Deep tunnelling of CD₃ in 2-methyloxetane

The CD₃ group of 2-methyloxetane (SMILES CC1CCO1) turns about its C–C bond. In cm⁻¹, on 2π-periodic functions,

H = −2.92 d²/dφ² + V, V = 1190(1 − cos 3φ)/2 + 8(1 − cos 6φ)/2.

V was fitted to MP2/def2-TZVP energies along a relaxed scan, and F = 2.92 comes from the reduced moment of inertia; the rounded numbers define H.

The ground state, of energy E₀, has period 2π/3. The lowest level whose state gains a phase exp(2πi/3) over that angle lies higher by δ. Bound δ without subtracting two energies. All claims are about this model, not about experiment.

Bounds on E₀, δ and the integrals M and R are rounded outwards (lower ones down, upper ones up), but the tabulated q± and ψ± to the nearest. Ratios, percentages and bounds on δ come from the printed numbers.

Put θ = 3φ, let ψ be the ground state, and write M = ∫ψ² dθ and R = ∫ψ⁻² dθ over one period. Write the other state as fψ, with f(θ + 2π) = exp(2πi/3)f(θ). Then δ = min 26.28∫ψ²|f′|²/∫ψ²|f|². Over any period f changes by √3|f|, so by Cauchy–Schwarz 3|f|² ≤ R∫ψ²|f′|², and δ ≥ 78.84/(MR). Since 4·8 < 1190, V rises all the way from θ = 0 to π, and ψ falls. Now try f = 1 + (exp(2πi/3) − 1)t, with t(θ) = R⁻¹∫₀^θ ψ⁻². It has |f|² = 1 − 3t(1 − t), and ψ²t ≤ θ/R up to π, so ∫ψ²|f|² ≥ M − 3π²/R and δ ≤ 78.84/(MR − 3π²).

A rough E₀ is enough. With c = cos θ, exp(3.3c) has local energy 316.8108 − 508.276c + 278.1892c² ≥ 84.6, which is Barta's lower bound. The state cos^12(θ/2) has ⟨c⟩ = 12/13 and energy 26.28·12²/92 + 1190/26 + 8·25/(13·14) ≈ 41.13 + 45.77 + 1.10. So 84.6 ≤ E₀ ≤ 88.1.

Start at the barrier top with ψ = 1, ψ′ = 0, and follow ψ″ = qψ, q = (V − E₀)/26.28, into the well. By Sturm's comparison a larger q makes ψ larger. On 6 steps of 30°, use q₊ = (max V − 84.6)/26.28 or q₋ = (min V − 88.1)/26.28, with values of ψ± at each step's end:

θ | V | q₋ | q₊ | ψ₋ | ψ₊
180° to 150° | 1190.0 to 1112.3 | 38.97 | 42.06 | 13.2 | 14.9
150° to 120° | 1112.3 to 898.5 | 30.84 | 39.11 | 255 | 402
120° to 90° | 898.5 to 603.0 | 19.59 | 30.97 | 2920 | 7860
90° to 60° | 603.0 to 303.5 | 8.196 | 19.73 | 16500 | 90500
60° to 30° | 303.5 to 81.7 | −0.2430 | 8.330 | 40900 | 516000
30° to 0° | 81.7 to 0.0 | −3.352 | −0.1098 | held | 1300000

The first entries are cosh(6.243π/6) and cosh(6.486π/6). ψ₋ is held constant from the step on which it would turn down, since the true ψ keeps rising. Integrating exactly, M ≤ 2∫ψ₊² ≤ 1.01×10¹² and R ≤ 2∫ψ₋⁻² ≤ 0.321, which already proves δ ≥ 2.43×10⁻¹⁰ cm⁻¹. The table refines the steps, and its starred rows use 87.802 ≤ E₀ ≤ 87.804, from 13 plane waves and a Schur complement.

steps | M | R | δ | upper/lower | time
6 | [2.76×10⁹, 1.01×10¹²] | [0.308, 0.321] | [2.43×10⁻¹⁰, 9.28×10⁻⁸] | 380 | 1 ms
20 | [2.66×10¹⁰, 1.63×10¹¹] | [0.3085, 0.3104] | [1.55×10⁻⁹, 9.61×10⁻⁹] | 6.2 | 2 ms
100 | [5.37×10¹⁰, 8.30×10¹⁰] | [0.30877, 0.30948] | [3.06×10⁻⁹, 4.76×10⁻⁹] | 1.56 | 8 ms
500 | [6.16×10¹⁰, 7.24×10¹⁰] | [0.30884, 0.30938] | [3.51×10⁻⁹, 4.15×10⁻⁹] | 1.18 | 40 ms
2500 | [6.33×10¹⁰, 7.05×10¹⁰] | [0.30885, 0.30937] | [3.61×10⁻⁹, 4.04×10⁻⁹] | 1.12 | 200 ms
2500* | [6.385×10¹⁰, 6.474×10¹⁰] | [0.3093103, 0.3093186] | [3.937×10⁻⁹, 3.993×10⁻⁹] | 1.014 | 200 ms
20000* | [6.423×10¹⁰, 6.436×10¹⁰] | [0.3093138, 0.3093151] | [3.9603×10⁻⁹, 3.9684×10⁻⁹] | 1.0020 | 1.3 s

At 2500 steps the rough E₀ accounts for 88% of ln(upper/lower). In the end E₀ is known to 0.002 cm⁻¹ and δ to 8.1×10⁻¹², or 0.20% of itself; subtraction would need both levels to 14 digits (uncertified, it gives 3.9644×10⁻⁹). Half a tunnelling period of the CD₃ group in 2-methyloxetane is about 0.0042 s. Mathieu's deep-well formula 157.68·√(2/π)·s^(3/4)·exp(−4√s), with s = 1190/26.28 ≈ 45.2816 and the term 8(1 − cos 6φ)/2 ignored, gives 4.49×10⁻⁹, or 1.13 times the lower bound.

Gaps and ratios use the printed bounds unless stated. Intermediate decimals and uncertified values are each rounded from full precision. The final bounds are the row with 20000 steps, and the worked staircase is the first row.